The spinless Salpeter equation for two quarks of mass 0.5 GeV in a Coulomb, logarithmic and linear potential

In the continuum in three dimensions (ħ = c = 1, r in GeV⁻¹), H = 2√(p² + 0.25) + V(r), with V = −0.25/r + 0.2 ln r + 0.1r. Bound the lowest level E for ℓ = 0, 1 and 2. Gaps are relative to the kinetic energy, without the rest mass.

Bounds are rounded outwards (lower ones down, upper ones up). Gaps and other percentages come from the printed numbers.

Two local substitutes for the root give lower bounds. One is Herbst's inequality, which in the sector ℓ is |p| ≥ C/r with C = 2Γ(ℓ/2 + 1)²/Γ(ℓ/2 + ½)². It's applied after √(p² + 0.25) ≥ s|p| + 0.5√(1 − s²) for any s in [0, 1]. The other uses that the square root is operator monotone: for any φ(r), 0.25 + p² ≥ M = 0.25 + φ′ + (2ℓ + 2)φ/r − φ², so H ≥ V + 2√M if M ≥ 0. From above, the root lies below each tangent (0.25 + p² + μ²)/(2μ), which gives a Schrödinger operator, and Ritz's method can take it exactly in momentum space. All bounds are proved in interval arithmetic. Brackets show the gap to the best bound on the other side.

For ℓ = 0, where the kinetic energy is about 0.371 (uncertified):
- With C = 2/π and s = 0.64, V + 1.28C/r ≥ 0.6069, with its minimum at r ≈ 1.6, and the mass adds about 0.7684, so E ≥ 1.375 (91%).
- φ = 0.5/r gives M = 0.25/r² + 0.25 and E ≥ 1.249 (125%), tightest at r ≈ 1.2.
- φ = 0.12/r + 0.47r/√(4 + r²) gives M = 0.1056/r² + 0.25 + 1.2972/√(4 + r²) − 0.2209r²/(4 + r²) − 0.47r²/(4 + r²)^(3/2) and E ≥ 1.664 (13%), tightest at r ≈ 0.58 and 3.0.
- φ = 0.17/r + 0.34r/√(4 + r²) + 4.4r/(100 + r²) gives M = 0.1411/r² + 0.25 + 0.9044/√(4 + r²) − 0.1156r²/(4 + r²) + 11.704/(100 + r²) − 0.34r²/(4 + r²)^(3/2) − 2.992r²/((100 + r²)√(4 + r²)) − 28.16r²/(100 + r²)² and E ≥ 1.678 (8.9%), tightest at r ≈ 0.81 and 4.1.
- The best φ solves a Klein–Gordon problem: a validated node count shows 0.25 + p² ≥ max(1.7015 − V, 0)²/4, so E ≥ 1.7015 (2.6%).
- The nonrelativistic tangent μ = 0.5 adds 1 to the level of p²/0.5 + V, at most 0.79178, so E ≤ 1.7918 (24%).
- The tangent μ = 0.68 adds about 1.04765 to the level of p²/0.68 + V, at most 0.69539, so E ≤ 1.7431 (11%).
- The radial function e^(−0.52r) has ⟨V⟩ ≈ 0.33517 and ⟨p²⟩ = 0.2704, so Jensen's inequality would put its kinetic term below 1.44278. Its momentum density, ∝ p²/(p² + 0.2704)⁴, gives about 1.38161, so E ≤ 1.7168 (4.1%).
- Polynomials of 4, 6 and 8 terms times e^(−r) give E ≤ 1.711127, 1.711034 and 1.711024 (3.2 s).
So 1.7015 ≤ E ≤ 1.711024, a gap of 2.6%. The last Ritz step gained 0.10% of that.

For ℓ = 1, where the kinetic energy is about 0.435 (uncertified):
- With C = π/2 and s = 0.68, V + 1.36C/r ≥ 1.1394, with its minimum at r ≈ 3.5, and the mass adds about 0.7332, so E ≥ 1.872 (53%).
- φ = 1.5/r gives M = 2.25/r² + 0.25 and E ≥ 1.844 (59%), tightest at r ≈ 3.3.
- φ = 0.03/r + 0.5r/√(4 + r²) gives M = 0.0891/r² + 0.25 + 2.47/√(4 + r²) − 0.25r²/(4 + r²) − 0.5r²/(4 + r²)^(3/2) and E ≥ 2.054 (11%), tightest at r ≈ 4.2.
- φ = 0.8/r + 0.44r/√(4 + r²) − 0.99e^(−0.5r) gives M = 1.76/r² + 0.25 + 1.496/√(4 + r²) − 2.376e^(−0.5r)/r + 0.495e^(−0.5r) − 0.1936r²/(4 + r²) + 0.8712r e^(−0.5r)/√(4 + r²) − 0.44r²/(4 + r²)^(3/2) − 0.9801e^(−r) and E ≥ 2.071 (7.2%), tightest at r ≈ 4.8.
- The best φ gives E ≥ 2.0984 (0.92%).
- The nonrelativistic tangent μ = 0.5 adds 1 to the level of p²/0.5 + V, at most 1.19655, so E ≤ 2.1966 (23%).
- The tangent μ = 0.71 adds about 1.06211 to the level of p²/0.71 + V, at most 1.06364, so E ≤ 2.1258 (6.3%).
- The radial function r e^(−0.55r) has ⟨V⟩ ≈ 0.66796 and ⟨p²⟩ = 0.3025, so Jensen's inequality would put its kinetic term below 1.48661. Its momentum density, ∝ p⁴/(p² + 0.3025)⁶, gives about 1.44377, so E ≤ 2.1118 (3.1%).
- Polynomials of 4, 6 and 8 terms times r e^(−0.8r) give E ≤ 2.102387, 2.102384 and 2.102384 (3.1 s).
So 2.0984 ≤ E ≤ 2.102384, a gap of 0.92%. The last Ritz step gained under 0.1% of that.

For ℓ = 2, where the kinetic energy is about 0.511 (uncertified):
- With C = 8/π and s = 0.72, V + 1.44C/r ≥ 1.5051, with its minimum at r ≈ 4.9, and the mass adds about 0.6940, so E ≥ 2.199 (37%).
- φ = 2.5/r gives M = 6.25/r² + 0.25 and E ≥ 2.185 (39%), tightest at r ≈ 4.9.
- φ = 0.23/r + 11.4r/(100 + r²) gives M = 1.0971/r² + 0.25 + 74.556/(100 + r²) − 152.76r²/(100 + r²)² and E ≥ 2.373 (2.6%), tightest at r ≈ 6.7.
- φ = 0.34/r + 5.4r/(100 + r²) + 0.0579r e^(−0.05r) gives M = 1.5844/r² + 0.25 + 0.365928e^(−0.05r) − 0.002895r e^(−0.05r) − 0.00335241r²e^(−0.1r) + 34.128/(100 + r²) − 0.62532r²e^(−0.05r)/(100 + r²) − 39.96r²/(100 + r²)² and E ≥ 2.3801 (1.2%), tightest at r ≈ 3.8 and 7.5.
- The best φ gives E ≥ 2.3836 (0.55%).
- The nonrelativistic tangent μ = 0.5 adds 1 to the level of p²/0.5 + V, at most 1.50440, so E ≤ 2.5044 (24%).
- The tangent μ = 0.75 adds about 1.08333 to the level of p²/0.75 + V, at most 1.32406, so E ≤ 2.4074 (4.7%).
- The radial function r² e^(−0.6r) has ⟨V⟩ ≈ 0.87143 and ⟨p²⟩ = 0.36, so Jensen's inequality would put its kinetic term below 1.56205. Its momentum density, ∝ p⁶/(p² + 0.36)⁸, gives about 1.52457, so E ≤ 2.3960 (2.4%).
- Polynomials of 4, 6 and 8 terms times r² e^(−r) give E ≤ 2.386438, 2.386435 and 2.386435 (3.2 s).
So 2.3836 ≤ E ≤ 2.386435, a gap of 0.55%. The last Ritz step gained under 0.1% of that.

The step from ℓ = 0 to ℓ = 1 is therefore between 0.387 and 0.401 GeV.